Bosons with three-body repulsion on the Union Jack lattice at filling 2

Each site of the infinite Union Jack lattice (a square lattice of A sites, with a B site in every square joined to its corners) holds any number of bosons, n = b†b. An A site (1/2 of all) has 4 square bonds and 4 diagonal bonds, and a B site has 4 diagonal bonds.
H = −Σ_square K_ij − Σ_diagonal K_ij + Σ u_i, with K_ij = b_i†b_j + h.c. and u = −3n(n − 1) + 4n(n − 1)(n − 2).
Bound e, the lowest energy per site at mean density ⟨n⟩ = 2.

Bounds and percentage ranges are rounded outwards (lower ends down, upper ends up). Gaps and other percentages come from the printed numbers.

Anderson's bound writes H as a sum of overlapping cluster Hamiltonians h, each at least its lowest level. A chemical potential handles the density: replacing u by v = u − 3n shifts e by −6. Each h conserves N = Σ n, so small N can be diagonalized (levels at or near the minimum are rounded down, to certified floors). For the tail of large N, h is bounded by a sum of one-site floors, since ±K_ij ≤ n_i + n_j.
A square bond has h = −K₁₂ + (1/8)(v₁ + v₂). On |2, 2⟩, |3, 1⟩, |4, 0⟩ (symmetrized) it is [−3, −2√3, 0; −2√3, −3/4, −2; 0, −2, 6]. For N = 0…6 the lowest levels are 0, −1.375, −3.16, −4.587, −5.6397, −5.6, −3.796. For whole n the floor is 0.5n³ − 1.875n² ≥ 5n − 18.375 on each end, so h ≥ 5N − 36.75, which is at least −1.75 from N = 7 on.
A diagonal bond, from A to B, has h = −K₁₂ + (1/8)v₁ + ¼v₂. For N = 0…6 the lowest levels are 0, −1.58, −3.978, −5.504, −6.7419, −6.46, −3.844. For whole n the floor is 0.5n³ − 1.875n² ≥ 8n − 30 on A and n³ − 3.75n² + n ≥ 8n − 27.75 on B, so h ≥ 8N − 57.75, which is at least −1.75 from N = 7 on.
So e ≥ 6 − 5.6397 + 2 × (−6.7419) ≥ −13.124.

Trial states bound e from above. The best Gutzwiller product of one-site states that was found has probabilities P(0), P(1), … ≈ 0.023, 0.188, 0.540, 0.236, 0.013, <0.001, … with |⟨b⟩| = 1.25 on A, and 0.015, 0.170, 0.648, 0.164, 0.003, <0.001, … with |⟨b⟩| = 1.13 on B. From its unrounded amplitudes, on-site energy −1.8514 and hopping −8.77357 give e ≤ −10.624. Products of clusters of 2 sites, holding 1/4 of the diagonal bonds, give −10.656. Those of 3 sites, holding 1/6 of the square bonds and 1/3 of the diagonal bonds, give −10.677. Those of 4 sites, holding 1/4 of the square bonds and 1/2 of the diagonal bonds, give −10.708.

In the table, a cluster's bonds first have equal weights within a class, each with its share of its ends. Then each u, n and bond gets its own weight. The chemical potential is optimized for every entry. Sectors up to the listed N are certified one by one, on symmetric states, which hold the lowest level by Perron–Frobenius. Gaps from the reweighted bounds to −10.708 are relative to T = 8.82, the size of the hopping energy in the cluster product.
clusters | sites | N ≤ | states in the largest sector | e ≥ (equal) | e ≥ (reweighted) | gap | seconds
bonds | 2, 2 | 24 | 25 | −13.123 | −13.096 | 27% | 0.2
triangles | 3 | 11 | 42 | −12.164 | −12.164 | 17% | 0.06
two triangles on one bond | 4, 4 | 14 | 372 | −11.797 | −11.717 | 11% | 0.7

Once averaged over the lattice's symmetries, a state has the same ⟨n⟩, ⟨u⟩ and ⟨K⟩ throughout each class, and reweighting exploits that. The optimum of the equally weighted two triangles on one bond has these uncertified averages (leaving out a cluster whose bonds' best weights are nearly 0, where any missing share lies):
part | averages | its best share of the class's u or K
α: 2 A sites of degree 2 | ⟨n⟩ = 2.00, ⟨u⟩ = −2.01 | 0.44
β: 1 A site of degree 3 | ⟨n⟩ = 2.03, ⟨u⟩ = −1.44 | 0.56
γ: 1 B site of degree 3 | ⟨n⟩ = 1.99, ⟨u⟩ = −2.84 | 1.00
2 square bonds α–β | ⟨K⟩ = 3.34 | 1.00
2 diagonal bonds α–γ | ⟨K⟩ = 3.03 | 0.56
1 diagonal bond β–γ | ⟨K⟩ = 3.05 | 0.44
After reweighting, ⟨u⟩ = −1.85 on A sites, ⟨u⟩ = −2.78 on B sites, ⟨K⟩ = 3.28 on square bonds and ⟨K⟩ = 3.06 on diagonal bonds. Leaving the weights of n, of u or of the bonds unoptimized gives −11.759, −11.796 or −11.789. With all weights free, also making equivalent sites agree on every P(n) up to n = 5 gives −11.712. Thus −11.712 ≤ e ≤ −10.708, and the Gutzwiller bound is too high by 0.95% to 13% of T.

With the hopping scaled by s, using reweighted two triangles on one bond:
s | e ≥ | Gutzwiller e ≤ | its largest |⟨b⟩|
1/4 | −6.332 | −6.000 | 0
1/2 | −7.555 | −6.794 | 1.06
3/4 | −9.470 | −8.538 | 1.19
5/4 | −14.140 | −12.896 | 1.28
3/2 | −16.676 | −15.290 | 1.31
2 | −21.970 | −20.327 | 1.35
As e is concave in s, the true hopping energy at s = 1 is at least (−21.97 + 10.708)/1 = −11.262 and at most (−10.708 + 7.555)/0.5 = −6.306.